Three different atoms in a one-dimensional trap

Atoms A, B and C of masses 3, 6 and 1 move on a continuous line, each in a harmonic trap with ħ = ω = 1. Pairs repel by gδ(x − x′), with g(AB) = 0.5, g(AC) = 5 and g(BC) = 3. E is the lowest level of odd parity of the internal motion, without the centre of mass's ½.

Bounds are rounded outwards (lower ones down, upper ones up). Gaps come from the printed numbers.

In mass-scaled coordinates this is a plane oscillator, where a pair of reduced mass μ makes a δ line of strength γ = g√μ: 0.5√2 = 0.70711 for AB, 5√(3/4) = 4.3301 for AC and 3√(6/7) = 2.7775 for BC. Each ordering fills a wedge of angle φ, with cos²φ = 2 × (3/4)/3² = 1/6 (65.91°) for BAC, cos²φ = 2 × (6/7)/6² = 1/21 (77.40°) for ABC and cos²φ = (3/4) × (6/7)/1² = 9/14 (36.70°) for ACB. Free levels are 2, 2, 4, 4, 4, 4, 6, 6, …, and hard cores on all three pairs give 1 + 180°/77.40° in ABC, so 2 ≤ E ≤ 3.326.

In the free states with (1, 0) and (0, 1) quanta along and across AB, √π V = 0.70711 × [[1, 0], [0, 0]] + 4.3301 × [[1/6, 0.3727], [0.3727, 5/6]] + 2.7775 × [[1/21, −0.2130], [−0.2130, 20/21]] ≈ [[1.561, 1.022], [1.022, 6.254]], with eigenvalues 1.348 and 6.467, so first order estimates 2 + 1.348/√π = 2.761.

Weinstein weakens each line by letting it act on only n Hermite modes. With G their free resolvent, each negative eigenvalue of 1/γ + G(ε) is a level lifted above ε. Take ε = 2.48 and the mode x exp(−x²/2), which leaves 0.98 for the motion across. On one line G = Γ(−0.24)/2Γ(0.26) = −0.7261. Between lines whose directions differ by θ, √π G = Σⱼ C(2j, j) 4⁻ʲ cos²ʲ⁻¹θ (cos²θ − 2j sin²θ)/(2j + 2 − ε):
AB and AC, θ = 65.91°: √(1/6) × [−1/0.48 − (3/4)/1.52 − (19/96)/3.52 − (145/3456)/5.52 − 0.00823/7.52 + …], so the whole series gives G = −0.6085
AB and BC, θ = 77.40°: √(1/21) × [−1/0.48 − (13/14)/1.52 − (79/1176)/3.52 − (85/21168)/5.52 − 0.000224/7.52 + …], so G = −0.3341
AC and BC, θ = 180° − 36.70°: −√(9/14) × [−1/0.48 − (1/28)/1.52 − (297/1568)/3.52 − (1215/6272)/5.52 − 0.161/7.52 + …], so G = 1.0179.
On AB, AC and BC, 1/γ + G = [[1.4142 − 0.7261, −0.6085, −0.3341], [−0.6085, 0.2309 − 0.7261, 1.0179], [−0.3341, 1.0179, 0.3600 − 0.7261]], with eigenvalues −1.47, −0.0085 and 1.31. Of two free levels under 2.48, none can stay, so E ≥ 2.48. At 2.53, [[0.807, −0.567, −0.313], [−0.567, −0.376, 0.930], [−0.313, 0.930, −0.247]] lifts one of two, too few.

Rayleigh–Ritz with polynomials in each wedge's polar coordinates gives upper bounds. Gaps are relative to the shift from 2, about 0.486.
n | trial functions | lower | upper | gap | time
1 | 6 | 2.483 | 2.546 | 13% | 0.11 s
2 | 18 | 2.4853 | 2.4869 | 0.33% | 0.12 s
4 | 60 | 2.485670 | 2.485761 | 0.019% | 0.16 s
8 | 126 | 2.485734 | 2.485752 | 0.0037% | 0.22 s
16 | 270 | 2.4857470 | 2.4857505 | 0.00072% | 0.46 s
32 | 432 | 2.48574972 | 2.48575044 | 0.00015% | 1.2 s
So 2.48574972 ≤ E ≤ 2.48575044. Eight modes give 2.149 without AB (whose trial ⟨V⟩ is 0.253), 2.276 without AC (whose trial ⟨V⟩ is 0.019) and 2.224 without BC (whose trial ⟨V⟩ is 0.056).

The same methods enclose the other low levels of this symmetry.
level | free | bounds (lower at n = 8) | all cores hard
second | 2 | [3.276951, 3.276995] | 1 + 180°/65.91° ≈ 3.731 in BAC
third | 4 | [4.428590, 4.428638] | 3 + 180°/77.40° ≈ 5.326 in ABC
fourth | 4 | [4.701249, 4.701255] | 1 + 360°/77.40° ≈ 5.651 in ABC
fifth | 4 | [4.956946, 4.956964] | 3 + 180°/65.91° ≈ 5.731 in BAC
sixth | 4 | [5.24682, 5.24700] | 1 + 180°/36.70° ≈ 5.905 in ACB

Scaling all couplings:
g(AB), g(AC), g(BC) | lower at n = 16 | upper
0.05, 0.5, 0.3 | 2.0712043 | 2.0712044
0.25, 2.5, 1.5 | 2.2915037 | 2.2915048
1, 10, 6 | 2.7359193 | 2.7359268
5, 50, 30 | 3.1891720 | 3.1891801